A sum of squares for the transverse-field Ising model on a graph of eight sites and nine bonds

Each site has a spin ½ with Pauli matrices X, Y, Z, and a string is a product of these. Enclose the lowest eigenvalue E₀ of
  (a) H = −2Z₁Z₂ − 2Z₂Z₃ − 2Z₂Z₄ − 2Z₃Z₅ − 2Z₃Z₆ − 2Z₄Z₆ − 2Z₄Z₇ − 2Z₅Z₇ − 2Z₆Z₈ − X₁ − X₂ − X₃ − X₄ − X₅ − X₆ − X₇ − X₈
  (b) H = −3Z₁Z₂ − 2Z₂Z₃ − 2Z₂Z₄ − 2Z₃Z₅ − 2Z₃Z₆ − 2Z₄Z₆ − 2Z₄Z₇ − 2Z₅Z₇ − 3Z₆Z₈ − 2X₁ − 3X₂ − 5X₃ − 5X₄ − 2X₅ − 3X₆ − 2X₇ − 2X₈

Bounds are rounded outwards (lower ones down, upper ones up). Unless stated otherwise, percentages come from the rounded numbers as printed.

(a) Giving each term its own lowest eigenvalue, E₀ ≥ −26. The aim is to write the energy as a constant plus squares A†A, whose means cannot be negative. H is unchanged by the site permutations (1 8)(2 6) and (3 4)(5 7). Average the ground state over the group that these generate, and write ≃ between operators that then have equal means. Then H ≃ −4Z₁Z₂ − 8Z₂Z₃ − 4Z₃Z₅ − 2Z₅Z₇ − 2X₁ − 2X₂ − 2X₃ − 2X₅. In A†A, two strings with real coefficients leave a cross term only if they commute, and a relative factor i reverses that. Take
  A₁ = 5 − 2Z₁Z₂ − 3Z₂Z₃ − X₁ − X₂
    A₁² = 40 − 20Z₁Z₂ − 30Z₂Z₃ − 10X₁ − 10X₂ + 12Z₁Z₃ + 6X₁Z₂Z₃ + 2X₁X₂
  A₂ = 5 − 2X₃ + 3iY₁Z₂ − 2iZ₁Y₂ + 2iY₂Z₄ − 6Z₁Z₃
    A₂†A₂ = 82 − 20X₃ − 60Z₁Z₃ − 12X₁X₂ − 36X₁Z₂Z₃ − 8Z₁Z₄ ≃ 82 − 20X₃ − 68Z₁Z₃ − 12X₁X₂ − 36X₁Z₂Z₃
  A₃ = 3 − 2Z₅Z₇ − X₇ + iY₄Z₆ − iY₄Z₇ − Z₆Z₇
    A₃†A₃ = 17 − 12Z₅Z₇ − 6X₇ − 8Z₆Z₇ + 4Z₅Z₆ + 2Y₄Y₇ ≃ 17 − 12Z₅Z₇ − 6X₅ − 4Z₂Z₅ + 2Y₃Y₅
  A₄ = Z₂ − 4Z₄ + 3Z₇ + iY₄ − iY₇
    A₄†A₄ = 28 − 8Z₂Z₄ + 6Z₂Z₇ − 24Z₄Z₇ − 8X₄ − 6X₇ − 2Y₄Y₇ ≃ 28 − 8Z₂Z₃ + 6Z₂Z₅ − 24Z₃Z₅ − 8X₃ − 6X₅ − 2Y₃Y₅
Let W = 6A₁² + A₂†A₂ + 5A₃†A₃ + 5A₄†A₄, and compare it with the energy term by term:
operator | coefficient in W | in 30H
Z₁Z₂ | 6·(−20) = −120 | −120
Z₂Z₃ | 6·(−30) + 5·(−8) = −220 | −240
Z₃Z₅ | 5·(−24) = −120 | −120
Z₅Z₇ | 5·(−12) = −60 | −60
X₁ | 6·(−10) = −60 | −60
X₂ | 6·(−10) = −60 | −60
X₃ | −20 + 5·(−8) = −60 | −60
X₅ | 5·(−6) + 5·(−6) = −60 | −60
Z₁Z₃ | 6·12 − 68 = 4 | 0
X₁Z₂Z₃ | 6·6 − 36 = 0 | 0
X₁X₂ | 6·2 − 12 = 0 | 0
Z₂Z₅ | 5·(−4) + 5·6 = 10 | 0
Y₃Y₅ | 5·2 + 5·(−2) = 0 | 0
1 | 6·40 + 82 + 5·17 + 5·28 = 547 | 0
So 30H ≃ W − 547 − 20Z₂Z₃ − 4Z₁Z₃ − 10Z₂Z₅. As ⟨W⟩ ≥ 0 and no string's mean exceeds 1 in size, E₀ ≥ (−547 − 20 − 4 − 10)/30 = −581/30 ≥ −19.3667.

For an upper bound, take these blocks side by side (unnormalized, with Z = 1 on ↑):
  4|↑⟩ + |↓⟩ on site 1, with ⟨X₁⟩ = 8/17, ⟨Z₁⟩ = 15/17
  7|↑↑⟩ + |↑↓⟩ + |↓↑⟩ on sites 2 and 4, with ⟨X₂⟩ = ⟨X₄⟩ = 14/51, ⟨Z₂⟩ = ⟨Z₄⟩ = 49/51, ⟨Z₂Z₄⟩ = 47/51
  7|↑↑⟩ + |↑↓⟩ + |↓↑⟩ on sites 3 and 6, with ⟨X₃⟩ = ⟨X₆⟩ = 14/51, ⟨Z₃⟩ = ⟨Z₆⟩ = 49/51, ⟨Z₃Z₆⟩ = 47/51
  7|↑↑⟩ + |↑↓⟩ + |↓↑⟩ on sites 5 and 7, with ⟨X₅⟩ = ⟨X₇⟩ = 14/51, ⟨Z₅⟩ = ⟨Z₇⟩ = 49/51, ⟨Z₅Z₇⟩ = 47/51
  4|↑⟩ + |↓⟩ on site 8, with ⟨X₈⟩ = 8/17, ⟨Z₈⟩ = 15/17
A term's mean is the product of its parts' means in the blocks. This gives ⟨H⟩ = −2·(15/17)·(49/51) − 2·(49/51)·(49/51) − 2·(47/51) − 2·(49/51)·(49/51) − 2·(47/51) − 2·(49/51)·(49/51) − 2·(49/51)·(49/51) − 2·(47/51) − 2·(49/51)·(15/17) − 8/17 − 14/51 − 14/51 − 14/51 − 14/51 − 14/51 − 14/51 − 8/17 ≤ −18.8935.

Hence −19.3667 ≤ E₀ ≤ −18.8935, a gap of 2.5% of the trial energy's depth below the spectrum's mean (at 0). Numerically (uncertified) E₀ ≈ −19.0709, so the lower bound has 63% of the slack. Of the unrounded lower bound's slack in the ground state, in shares rounded to add up, the squares in turn hold 26%, 22%, 22%, 12%, and the leftover terms 18%.

(b) Term by term, E₀ ≥ −44. Average as before. Then H ≃ −6Z₁Z₂ − 8Z₂Z₃ − 4Z₃Z₅ − 2Z₅Z₇ − 4X₁ − 6X₂ − 10X₃ − 4X₅. Take
  A₁ = 3 − Z₅Z₇ − 2X₇ − Z₆Z₇
    A₁² = 15 − 6Z₅Z₇ − 12X₇ − 6Z₆Z₇ + 2Z₅Z₆ ≃ 15 − 6Z₅Z₇ − 12X₅ − 4Z₂Z₅
  A₂ = 4 − 8Z₆Z₈ + 6iZ₆Y₈ + Z₆Z₇
    A₂†A₂ = 117 − 64Z₆Z₈ + 8Z₆Z₇ − 96X₈ − 16Z₇Z₈ ≃ 117 − 64Z₁Z₂ + 8Z₂Z₅ − 96X₁ − 16Z₁Z₅
  A₃ = 10 − 4Z₁Z₂ − 7X₂ − 2Z₂Z₅ − Z₂Z₆
    A₃² = 170 − 80Z₁Z₂ − 140X₂ − 40Z₂Z₅ − 20Z₂Z₆ + 16Z₁Z₅ + 8Z₁Z₆ + 4Z₅Z₆ ≃ 170 − 80Z₁Z₂ − 140X₂ − 36Z₂Z₅ − 20Z₂Z₆ + 16Z₁Z₅ + 8Z₁Z₆
  A₄ = 8 − 3Z₂Z₃ − 3Z₃Z₅ − 9X₃ − 3iY₃Z₆ + 2Z₂Z₅ + Z₂Z₆ − Z₅Z₆
    A₄†A₄ = 178 − 60Z₂Z₃ − 60Z₃Z₅ − 144X₃ + 48Z₂Z₅ + 12Z₂Z₆ − 12Z₅Z₆ − 54Z₃Z₆ + 36X₃Z₅Z₆ − 36Z₂X₃Z₅ ≃ 178 − 114Z₂Z₃ − 60Z₃Z₅ − 144X₃ + 36Z₂Z₅ + 12Z₂Z₆
Let W = 24A₁² + 3A₂†A₂ + 3A₃² + 5A₄†A₄:
operator | in W | in 72H
Z₁Z₂ | 3·(−64) + 3·(−80) = −432 | −432
Z₂Z₃ | 5·(−114) = −570 | −576
Z₃Z₅ | 5·(−60) = −300 | −288
Z₅Z₇ | 24·(−6) = −144 | −144
X₁ | 3·(−96) = −288 | −288
X₂ | 3·(−140) = −420 | −432
X₃ | 5·(−144) = −720 | −720
X₅ | 24·(−12) = −288 | −288
Z₂Z₅ | 24·(−4) + 3·8 + 3·(−36) + 5·36 = 0 | 0
Z₁Z₅ | 3·(−16) + 3·16 = 0 | 0
Z₂Z₆ | 3·(−20) + 5·12 = 0 | 0
Z₁Z₆ | 3·8 = 24 | 0
1 | 24·15 + 3·117 + 3·170 + 5·178 = 2111 | 0
So 72H ≃ W − 2111 − 6Z₂Z₃ + 12Z₃Z₅ − 12X₂ − 24Z₁Z₆. Thus E₀ ≥ (−2111 − 6 − 12 − 12 − 24)/72 = −2165/72 ≥ −30.0695.

For an upper bound, take these blocks side by side:
  5|↑↑⟩ + |↑↓⟩ + 2|↓↑⟩ + |↓↓⟩ on sites 1 and 2, with ⟨X₁⟩ = 22/31, ⟨X₂⟩ = 14/31, ⟨Z₂⟩ = 27/31, ⟨Z₁Z₂⟩ = 21/31
  7|↑↑⟩ + 2|↑↓⟩ + 3|↓↑⟩ + |↓↓⟩ on sites 3 and 6, with ⟨X₃⟩ = 46/63, ⟨Z₃⟩ = 43/63, ⟨X₆⟩ = 34/63, ⟨Z₆⟩ = 53/63, ⟨Z₃Z₆⟩ = 37/63
  5|↑⟩ + 2|↓⟩ on site 4, with ⟨X₄⟩ = 20/29, ⟨Z₄⟩ = 21/29
  6|↑↑⟩ + 2|↑↓⟩ + 2|↓↑⟩ + |↓↓⟩ on sites 5 and 7, with ⟨X₅⟩ = ⟨X₇⟩ = 28/45, ⟨Z₅⟩ = ⟨Z₇⟩ = 7/9, ⟨Z₅Z₇⟩ = 29/45
  3|↑⟩ + |↓⟩ on site 8, with ⟨X₈⟩ = 3/5, ⟨Z₈⟩ = 4/5
This gives ⟨H⟩ = −3·(21/31) − 2·(27/31)·(43/63) − 2·(27/31)·(21/29) − 2·(43/63)·(7/9) − 2·(37/63) − 2·(21/29)·(53/63) − 2·(21/29)·(7/9) − 2·(29/45) − 3·(53/63)·(4/5) − 2·(22/31) − 3·(14/31) − 5·(46/63) − 5·(20/29) − 2·(28/45) − 3·(34/63) − 2·(28/45) − 2·(3/5) ≤ −27.5528.

Hence −30.0695 ≤ E₀ ≤ −27.5528, a gap of 9.1% of the trial energy's depth below the spectrum's mean (at 0). Numerically E₀ ≈ −28.4054, so the lower bound has 66% of the slack. The squares hold 19%, 5%, 26%, 17%, and the leftover terms 33%.